First hole band in a continuum model of MoSe₂/WS₂ at 1°

Take a moiré period of 7.5 nm and a mass of 0.6 mₑ, rounded so that a wave p = (h, j), in reciprocal vectors 60° apart, costs 59|p|² = 59(h² + hj + j²) meV. Summing over g = (1, 0), (−1, 1), (0, −1), and with illustrative couplings, one valley's holes see −16 Σ cos(g·r + 15°). K is (1/3, 1/3). With bands E₁(k) ≤ E₂(k) ≤ …, bound the first one's width W and the gap Δ = min E₂ − max E₁.

Bounds not marked as approximate are rounded outwards (lower ones down, upper ones up), scaled squared distances up and margins down. Percentages and bounds on W and Δ come from the printed numbers.

The potential is at least −46.4, so H ≥ 59|p|² − 46.4. Using that on the waves beyond a cutoff, in the Schur complement, gives a lower matrix to set against Ritz's. At Γ and ±K, combine each wave with its turns by 120°, which takes (1, 0) to (−1, 1), and by 240°, weighted by 1, ωᵐ and ω²ᵐ, with ω = exp(2πi/3). H conserves this rotation index m, and the waves with |p|² ≤ 1/3 give these small matrices:

k | m | diagonal entry | lowest level ≤ | with more waves
Γ | 0 | 0 | 0 | [−7.43, −7.42]
Γ | 1 | – | – | [49.16, 49.17]
Γ | 2 | – | – | [49.16, 49.17]
K | 0 | 59/3 − 16 cos 15° ≈ 4.212 | 4.22 | [−0.23, −0.22]
K | 1 | 59/3 − 16 cos 135° ≈ 30.9804 | 30.99 | [27.13, 27.14]
K | 2 | 59/3 − 16 cos 255° ≈ 23.81 | 23.81 | [22.14, 22.15]

Time reversal gives −K the levels of K, with m = 1 and 2 exchanged. In the whole zone |k| ≤ 1/√3, and one lower matrix serves for all levels below 49 if the omitted waves lie higher:

waves | omitted waves at least | upper − lower for E₁ and E₂ at the corners
13 | 59(√4 − 1/√3)² − 46.4 ≈ 73 | up to about 3.6
19 | 59(√7 − 1/√3)² − 46.4 ≈ 206 | up to about 0.028
37 | 59(√12 − 1/√3)² − 46.4 ≈ 445 | up to about 3.4×10⁻⁵

The symmetry k → −k, the rotations and a mirror with complex conjugation leave 1/12 of the zone, a triangle with corners Γ = (0, 0), M = (1/2, 0) and K = (1/3, 1/3). Cut it into cells, and let μ ≤ E₁ be the lower matrix's least eigenvalue. For any point c, μ − 59|k − c|² is concave in k, so its least value at the corners bounds the whole cell. With rounded entries, four triangles give E₁ ≥ −7.54:

corners | μ there | c | 59 × squared distance to c | least difference
Γ, (1/4, 0), (1/12, 1/12) | −7.43, −4.93, −6.55 | (0.04, 0) | 0.10, 2.61, 0.74 | −7.54
(1/12, 1/12), (1/4, 0), (1/6, 1/6) | −6.55, −4.93, −4.18 | (1/12, 1/12) | 0, 1.23, 1.23 | −6.55
(1/6, 1/6), M, K | −4.18, −1.24, −0.23 | (0.23, 0.13) | 0.18, 3.23, 4.31 | −4.54
(1/4, 0), M, (1/6, 1/6) | −4.93, −1.24, −4.18 | (0.23, 0.03) | 0.05, 3.88, 0.83 | −5.12

From above, freeze each cell's lowest state at its centre. Its energy is convex in k, so the corners prove E₁ ≤ 2.24, as the worst cell keeps the better bound that the same test gave on a larger cell, from which it was cut:

corners | frozen state's energy there | bound kept from a larger cell
Γ, (1/4, 0), (1/6, 1/6) | −6.82, −4.68, −3.71 | –
(1/6, 1/6), (1/3, 1/12), K | −2.94, −1.97, 2.89 | 2.24 on (1/6, 1/6), M, K
(1/4, 0), M, (1/6, 1/6) | −4.45, 1.63, −3.59 | –
(1/3, 1/12), M, K | −1.35, −0.41, 1.86 | –

E₂ is bounded from below like E₁, after adding to the lower matrix a large multiple of the projector on the centre's lowest state, which has rank one. Conversely, E₁ ≤ −7.42469 at Γ, E₁ ≥ −0.22082 at K and E₂ ≤ 19.65214 at M, so Δ ≤ 19.87296 and W ≥ 7.20387. The slack is the distance to that, as a share of it. Now bisect the worst cell repeatedly, each half keeping its parent's bound if that is better. Here the corner values and distances aren't rounded.

triangles, at most | min E₁ ≥ | max E₁ ≤ | min E₂ ≥ | W ≤ | slack | time
4 | −7.52 | 2.24 | 17.84 | 9.76 | 35% | 0.1 s
16 | −7.43 | −0.11 | 19.63 | 7.32 | 1.6% | 0.5 s
64 | −7.42472 | −0.22078 | 19.65211 | 7.20394 | 0.00097% | 1.5 s

So 7.20387 ≤ W ≤ 7.20394 and 19.87289 ≤ Δ ≤ 19.87296 meV. The band is isolated, with Δ/W ≥ 2.7, and has m = 0, 0 and 0 at Γ, K and −K.

As the amplitude varies from its 16 meV, these are the lowest state's m and the least margin by which it lies below the next:

amplitude | Γ | K | −K
2 | 0, by 57 | 0, by 2.5 | 0, by 2.5
6 | 0, by 54 | 0, by 7.8 | 0, by 7.8
20 | 0, by 57 | 0, by 28 | 0, by 28
60 | 0, by 85 | 0, by 80 | 0, by 80